A lower bound worked in full for NF₂ with N–F1 at 2.7 Å, (3e, 3o)

The model geometry is C2v, with these bond lengths in Å: each N–F 1.33. Angle: F1–N–F2 104°. From there N–F1 is set to 2.7 Å, the pieces moving rigidly. H is the Coulomb Hamiltonian of 3 electrons in the 3 natural orbitals of a ²A″ CASSCF/def2-SVP solution, with 11 inner orbitals (9 a′, 2 a″) kept full.

Orbitals (Cs labels; main atomic weights):
1 (a′): σ(N–F1); F1 2p 52%, N 2p 46%
2 (a″): N 2pπ
3 (a′): σ*(N–F1); N 2p 49%, F1 2p 48%

With E_pq = Σ_σ a†_pσ a_qσ, and leaving out the constant energy of the nuclei and inner orbitals, H = Σ h_pq E_pq + ½ Σ (pq|rs)(E_pq E_rs − δ_qr E_ps). The integrals below, rounded to whole millihartrees (mEh), define this finite model, whose lower bounds say nothing about the continuum. Those not related to them by permutation symmetry are zero.
h₁₁ = −1314, h₂₂ = −1360, h₃₃ = −1285, h₁₃ = −71
(11|11) = 507, (22|22) = 702, (33|33) = 525, (11|22) = 404, (11|33) = 514, (22|33) = 424
(12|12) = 16, (13|13) = 309, (23|23) = 18
(11|13) = −69, (12|23) = 17, (13|22) = 218, (13|33) = −56

Enclose its lowest doublet energy E by a trial state and a certificate short enough to check.

Energy bounds are rounded outwards (lower ones down, upper ones up), and floors on eigenvalues and the certificate's constant are rounded down. Gaps come from the printed energies.

The determinant Φ with occupations |210⟩ has E₀ = 2h₁₁ + h₂₂ + (11|11) + 2(11|22) − (12|12) = −2689. These orthogonal functions have its spin:
E₃₁²Φ/2, with coupling to Φ (13|13) = 309, lies −2h₁₁ + 2h₃₃ − (11|11) + (33|33) − 2(11|22) + 2(22|33) + (12|12) − (23|23) = 114 above it
On Φ and these, H − E₀ has the lower triangle [0; 309, 114]. The coefficients 1, −0.83 give E ≤ −2689 − 434.4054/1.6889 ≤ −2946.21. Full CI, which is numerically exact, gives E ≤ −2962.337, so the correlation energy E₀ − E is 273.337 mEh.

On 3 electrons, H is a sum over pairs of K = (h + h′)/2 + v, where h and h′ act on the pair's two electrons and v is their repulsion. A doublet has on average 1.5 singlet and 1.5 triplet pairs. Each costs at least K's lowest eigenvalue for its spin (the D condition). The normalized pair 11 has 2×(−1314)/2 + 507 = −807.0, and 12 has (−1314 − 1360)/2 + 404 ± 16. Here are K's blocks, as rounded lower triangles, each with a floor on its eigenvalues that was proved by exact elimination.
Singlet 11, 13, 22, 33: [−807.0; −147.8, −476.5; 16.0, 24.0, −658.0; 309.0, −129.4, 18.0, −760.0] ≥ −1094.2
Singlet 12, 23: [−917.0; 199.5, −880.5] ≥ −1099.1
Triplet 12, 23: [−949.0; −165.5, −916.5] ≥ −1099.1
Triplet 13: −1094.5
So E ≥ −1.5×1099.1 − 1.5×1099.1 = −3297.3, a gap of 123% of the correlation energy.

Holes give the Q condition. The full shell has the Fock elements F₁₁ = −1314 + 507 + 2×404 − 16 + 2×514 − 309 = 704, F₂₂ = −1360 + 702 + 2×404 − 16 + 2×424 − 18 = 964, F₃₃ = −1285 + 525 + 2×514 − 309 + 2×424 − 18 = 789 and F₁₃ = 223, and the energy tr(h + F) = −1502. Its 3 holes have −F for h and the same repulsion, and form 1.5 singlet and 1.5 triplet pairs.
Singlet 11, 13, 22, 33: [−197.0; −255.3, 76.5; 16.0, 24.0, −262.0; 309.0, −236.9, 18.0, −264.0] ≥ −541.5
Singlet 12, 23: [−414.0; 123.5, −434.5] ≥ −548.2
Triplet 12, 23: [−446.0; −89.5, −470.5] ≥ −548.6
Triplet 13: −541.5
So E ≥ −1502 − 1.5×548.2 − 1.5×548.6 = −3147.2, a gap of 68%.

Subtracting squares first does better. Let γ_pq = ⟨E_pq⟩ and Γ_pq,rs = Σ_στ ⟨a†_pσ a†_qτ a_sτ a_rσ⟩ = Γ_qp,sr = Γ_rs,pq in a real state, so that ⟨H⟩ = Σ h_pq γ_pq + ½ Σ (pr|qs) Γ_pq,rs. ‖B‖² is ⟨B†B⟩ summed over any spin components, and P†_pq = a†_p↑a†_q↓ + a†_q↑a†_p↓ (one term if p = q).
s₁ = ‖P†₁₁ − 0.91P†₁₃ + 0.82P†₃₃‖² = 3.3286 − 1.8281γ₁₁ − 1.5005γ₃₃ + 3.3124γ₁₃ + 0.5Γ₁₁,₁₁ + 0.8281Γ₁₃,₁₃ + 0.8281Γ₁₃,₃₁ + 0.3362Γ₃₃,₃₃ − 1.82Γ₁₁,₁₃ + 0.82Γ₁₁,₃₃ − 1.4924Γ₁₃,₃₃

In ⟨H⟩ − 199.9s₁, these coefficients change:
constant: −3.3286×199.9 ≥ −665.39
γ₁₁: −1314 + 1.8281×199.9 ≈ −948.56
γ₃₃: −1285 + 1.5005×199.9 ≈ −985.05
γ₁₃: −142 − 3.3124×199.9 ≈ −804.15
Γ₁₁,₁₁: 253.5 − 0.5×199.9 = 153.55
Γ₁₃,₁₃: 514 − 0.8281×199.9 ≈ 348.46
Γ₁₃,₃₁: 309 − 0.8281×199.9 ≈ 143.46
Γ₃₃,₃₃: 262.5 − 0.3362×199.9 ≈ 195.29
Γ₁₁,₁₃: −138 + 1.82×199.9 ≈ 225.82
Γ₁₁,₃₃: 309 − 0.82×199.9 ≈ 145.08
Γ₁₃,₃₃: −112 + 1.4924×199.9 ≈ 186.33
Sharing each, unrounded, among its equal moments gives new integrals, and a new K.
Singlet 11, 13, 22, 33: [−641.46; −124.63, −474.88; 16.00, 24.04, −658.00; 145.08, −152.55, 18.00, −594.46] ≥ −765.04
Singlet 12, 23: [−734.28; 33.96, −730.53] ≥ −766.42
Triplet 12, 23: [−766.28; 0.04, −766.53] ≥ −766.54
Triplet 13: at least −761.81
So E ≥ −665.39 − 1.5×766.42 − 1.5×766.54 = −2964.83, a gap of 0.91%, and with the short trial state −2964.83 ≤ E ≤ −2946.21.

What each square buys, with the weights optimized afresh each time:
square | E ≥ with those up to it | E ≥ with all but it
s₁ | −2964.9 | −3298

A semidefinite program over all squares of aa, a†a† and a†a (DQG) certifies −2962.940 (a gap of 0.22%, in 0.04 s). Adding T1 and T2′, the sums of two squares of cubic operators whose three-electron terms cancel, gives −2962.338 (exact but for rounding).